Closed-form bounds for a ring of 8 sites in the Hubbard model

The eight sites have one orbital each, and the eight bonds are 1–2–…–8 and 1–8. The Hamiltonian is H = −t Σ hᵢⱼ + U Σ nᵢ↑nᵢ↓, where hᵢⱼ = Σσ (c†ᵢσ cⱼσ + h.c.) hops along a bond. Here t = 1 and U = 6, so energies are in units of t.

We bracket E₀, the lowest energy of this finite lattice model with eight electrons, from the bond graph and its spectrum. Working figures are rounded, while bounds come from interval arithmetic.

Bounds are rounded outwards (lower ones down, upper ones up), and working figures to the nearest. Gaps and percentages come from the printed bounds.

The graph is bipartite, with the four sites 1, 3, 5 and 7 on one sublattice and four on the other, so by Lieb's theorem the ground state has spin 0. Its adjacency matrix A has two zero eigenvalues, and the others are ±x, where y = x² solves y³ − 8y² + 20y − 16 = 0. So x = 2 and 1.4142 (twice). Dropping the repulsion gives E₀ ≥ −2Σx ≥ −9.657.

At half filling the repulsion equals 3Σ(nᵢ − 1)². Give each site all of its repulsion and half of each hop. Its d neighbours act as one orbital with hopping √d/2, so that star's lowest energy is 1.5 − √(2.25 + d). With eight of degree 2, E₀ ≥ −8×0.5616 = −4.4928.

Langer and Mattis's bound splits H − 12 by spin, into two copies of Tσ + 1.5Σsᵢ(nᵢσ − ½), where Tσ is one spin's hopping and sᵢ = 2nᵢ,−σ − 1 = ±1 is conserved. With s the diagonal matrix of those signs, each is at least −½tr√(A² + 2.25 − 1.5(As + sA)). Changing sign on one sublattice reverses only the last term, so by concavity it can be dropped:
E₀ ≥ 12 − tr√(A² + 2.25) ≈ 12 − 2(2.5000 + 2×2.0615) − 2×1.5 = −4.2460, and the certified bound is E₀ ≥ −4.247.

Counting closed walks avoids the eigenvalues. From tr A² = 16, Jensen's inequality gives E₀ ≥ 12 − 8√(2 + 2.25) ≥ −4.493. The graph has eight bonds, eight two-bond paths and eight three-bond paths, so tr A⁴ = 2×8 + 4×8 = 48 and tr A⁶ = 2×8 + 12×8 + 6×8 = 160. The Gauss rule with these moments of y = x² has nodes at the roots of y² − 4y + 2, 0.586 and 3.414, with weights 4.000 and 4.000. It can only overestimate √(y + 2.25), whose fourth derivative is negative, so E₀ ≥ −4.256, which recovers 96% of the 0.246 that Jensen lost.

For upper bounds, let the two spins fill the negative levels of −A with opposite staggered potentials ±Δ. At Δ = 2.7, with ω = √(x² + Δ²), each eigenvalue ±x contributes −x²/ω to the hopping energy and Δ/ω to the total staggered moment.

x | eigenvalues | ω | x²/ω | Δ/ω
2.0000 | 2 | 3.3601 | 1.1904 | 0.8035
1.4142 | 4 | 3.0479 | 0.6562 | 0.8859
0.0000 | 2 | 2.7000 | 0.0000 | 1.0000

The hopping energy is −5.0056, and the moment per site is m = 0.89383. Each site's double occupancy is (1 − mᵢ²)/4, and uneven moments only lower the total, so this spin-density wave's repulsion is at most 12(1 − m²) ≈ 2.4128, and E₀ ≤ −2.592.

A product of singlets puts the two-electron ground state on 1–8, 2–3, 4–5 and 6–7 (3 − √13 = −0.6056 each). The other four bonds average to zero, so E₀ ≤ −2.422.

With the spin-density wave, −4.247 ≤ E₀ ≤ −2.592, a gap of 64% of that state's binding energy from separate sites. Redoing the closed-form constructions at other U gives (with a dash where no state binds by more than 1):

U | E₀ ≥ | ≤ spin-density wave | ≤ product of singlets | gap to the best of these
0.5 | −8.937 | −8.727 | −7.062 | 2.4%
1 | −8.276 | −7.819 | −6.246 | 5.8%
2 | −7.124 | −6.125 | −4.944 | 16%
4 | −5.401 | −3.747 | −3.313 | 44%
8 | −3.455 | −1.968 | −1.888 | 76%
16 | −1.915 | −0.996 | −0.984 | –